Eleven impenetrable particles of unequal masses

Point particles of masses 1, 1, 3, 6, 2, 3, 3, 3, 2, 1 and 6 keep that order in a hard box of length 1. H = −Σ(1/mᵢ)∂ᵢ², and ψ vanishes at every contact, so this is a billiard in an 11-simplex. Bound its ground energy E, in units of π².

Bounds are rounded outwards (lower ones down, upper ones up). Percentages come from the printed bounds.

Equal masses m are free fermions with E = 506/m, and adding mass lowers E, so 253/3 ≤ E ≤ 506.

Let s₀, …, s₁₁ be the gaps. Their product φ is positive, and its local energy Hφ/φ, whose minimum is a lower bound (Barta), is 2/(s₀s₁) + 2/(s₁s₂) + 2/(3s₂s₃) + 1/(3s₃s₄) + 1/(s₄s₅) + 2/(3s₅s₆) + 2/(3s₆s₇) + 2/(3s₇s₈) + 1/(s₈s₉) + 2/(s₉s₁₀) + 1/(3s₁₀s₁₁). Apply AM–GM with the weights (8, 6, 4, 3, 6, 4, 4, 4, 5, 7, 4)/55. The resulting monomial is least at s = (8, 14, 10, 7, 9, 10, 8, 8, 9, 12, 11, 4)/110, so π²E ≥ 8×55³/(4⁴·6⁶·7¹⁴·8³²·9¹⁸·10²⁵·11¹¹·12³⁴·14¹⁴·18³·24⁴)^(1/55), or E ≥ 143.8.

Dropping the kinetic energy of every (k + 1)-th particle turns it into a wall that may stand anywhere. A block between walls costs e/length², and by Hölder the blocks together cost at least (Σ∛e)³. Unequal blocks are triangles and tetrahedra, certified by finite elements. Their e and all cube roots are rounded down.

k | frozen particles | blocks' masses and e | cost
1 | 1, 3, 5, 7, 9, 11 | (1) 1; (6) 1/6; (3) 1/3; (3) 1/3; (1) 1 | (1 + 0.550 + 0.693 + 0.693 + 1)³ ≥ 60.97
1 | 2, 4, 6, 8, 10 | (1) 1; (3) 1/3; (2) 1/2; (3) 1/3; (2) 1/2; (6) 1/6 | (1 + 0.693 + 0.793 + 0.693 + 0.793 + 0.550)³ ≥ 92.46
2 | 1, 4, 7, 10 | (1, 3) 3.111; (2, 3) 2.062; (3, 2) 2.062; (6) 1/6 | (1.459 + 1.272 + 1.272 + 0.550)³ ≥ 94.38
2 | 2, 5, 8, 11 | (1) 1; (3, 6) 1.214; (3, 3) 5/3; (2, 1) 3.643 | (1 + 1.066 + 1.185 + 1.538)³ ≥ 109.8
2 | 3, 6, 9 | (1, 1) 5; (6, 2) 1.555; (3, 3) 5/3; (1, 6) 2.475 | (1.709 + 1.158 + 1.185 + 1.352)³ ≥ 157.8
3 | 1, 5, 9 | (1, 3, 6) 6.090; (3, 3, 3) 14/3; (1, 6) 2.475 | (1.826 + 1.671 + 1.352)³ ≥ 114.0
3 | 2, 6, 10 | (1) 1; (3, 6, 2) 4.622; (3, 3, 2) 5.427; (6) 1/6 | (1 + 1.665 + 1.757 + 0.550)³ ≥ 122.9
3 | 3, 7, 11 | (1, 1) 5; (6, 2, 3) 4.358; (3, 2, 1) 8.116 | (1.709 + 1.633 + 2.009)³ ≥ 153.2
3 | 4, 8 | (1, 1, 3) 10.12; (2, 3, 3) 5.427; (2, 1, 6) 6.729 | (2.163 + 1.757 + 1.887)³ ≥ 195.8

Each particle moves in k of its k + 1 rows, so E ≥ 60.97 + 92.46 ≥ 153.4, E ≥ (94.38 + 109.8 + 157.8)/2 ≥ 180.9 and E ≥ (114.0 + 122.9 + 153.2 + 195.8)/3 ≥ 195.3. From above, try Πsᵃ, with a power a for each gap.

gap | adjacent Σ1/m | a | Σ(1/m)/(2a − 1) | mean s
s₀ | 1 | 3/2 | 1/2 | 4/47 = 0.085
s₁ | 1 + 1 = 2 | 2 | 2/3 | 5/47 = 0.106
s₂ | 1 + 1/3 = 4/3 | 7/4 | 8/15 | 4.5/47 = 0.096
s₃ | 1/3 + 1/6 = 1/2 | 5/4 | 1/3 | 3.5/47 = 0.074
s₄ | 1/6 + 1/2 = 2/3 | 5/4 | 4/9 | 3.5/47 = 0.074
s₅ | 1/2 + 1/3 = 5/6 | 3/2 | 5/12 | 4/47 = 0.085
s₆ | 1/3 + 1/3 = 2/3 | 5/4 | 4/9 | 3.5/47 = 0.074
s₇ | 1/3 + 1/3 = 2/3 | 5/4 | 4/9 | 3.5/47 = 0.074
s₈ | 1/3 + 1/2 = 5/6 | 3/2 | 5/12 | 4/47 = 0.085
s₉ | 1/2 + 1 = 3/2 | 7/4 | 3/5 | 4.5/47 = 0.096
s₁₀ | 1 + 1/6 = 7/6 | 3/2 | 7/12 | 4/47 = 0.085
s₁₁ | 1/6 | 1 | 1/6 | 3/47 = 0.064

With Σ(2a + 1) = 47 and the fourth column's sum, Dirichlet's integral gives π²E ≤ 46×45×(111/20)/4. A polynomial factor improves on it:

degree | terms | E ≤ | excess over 195.8 | time
0 | 1 | 291.1 | 49% | 10 ms
1 | 12 | 286.2 | 46% | 10 ms
2 | 78 | 264.7 | 35% | 30 ms
3 | 364 | 258.8 | 32% | 0.4 s

So 195.8 ≤ E ≤ 258.8, where the lower bound is the cost of freezing particles 4 and 8, since each row is a bound by itself. The last trial state has the mean gaps (0.087, 0.111, 0.097, 0.070, 0.076, 0.082, 0.076, 0.076, 0.083, 0.100, 0.091, 0.051).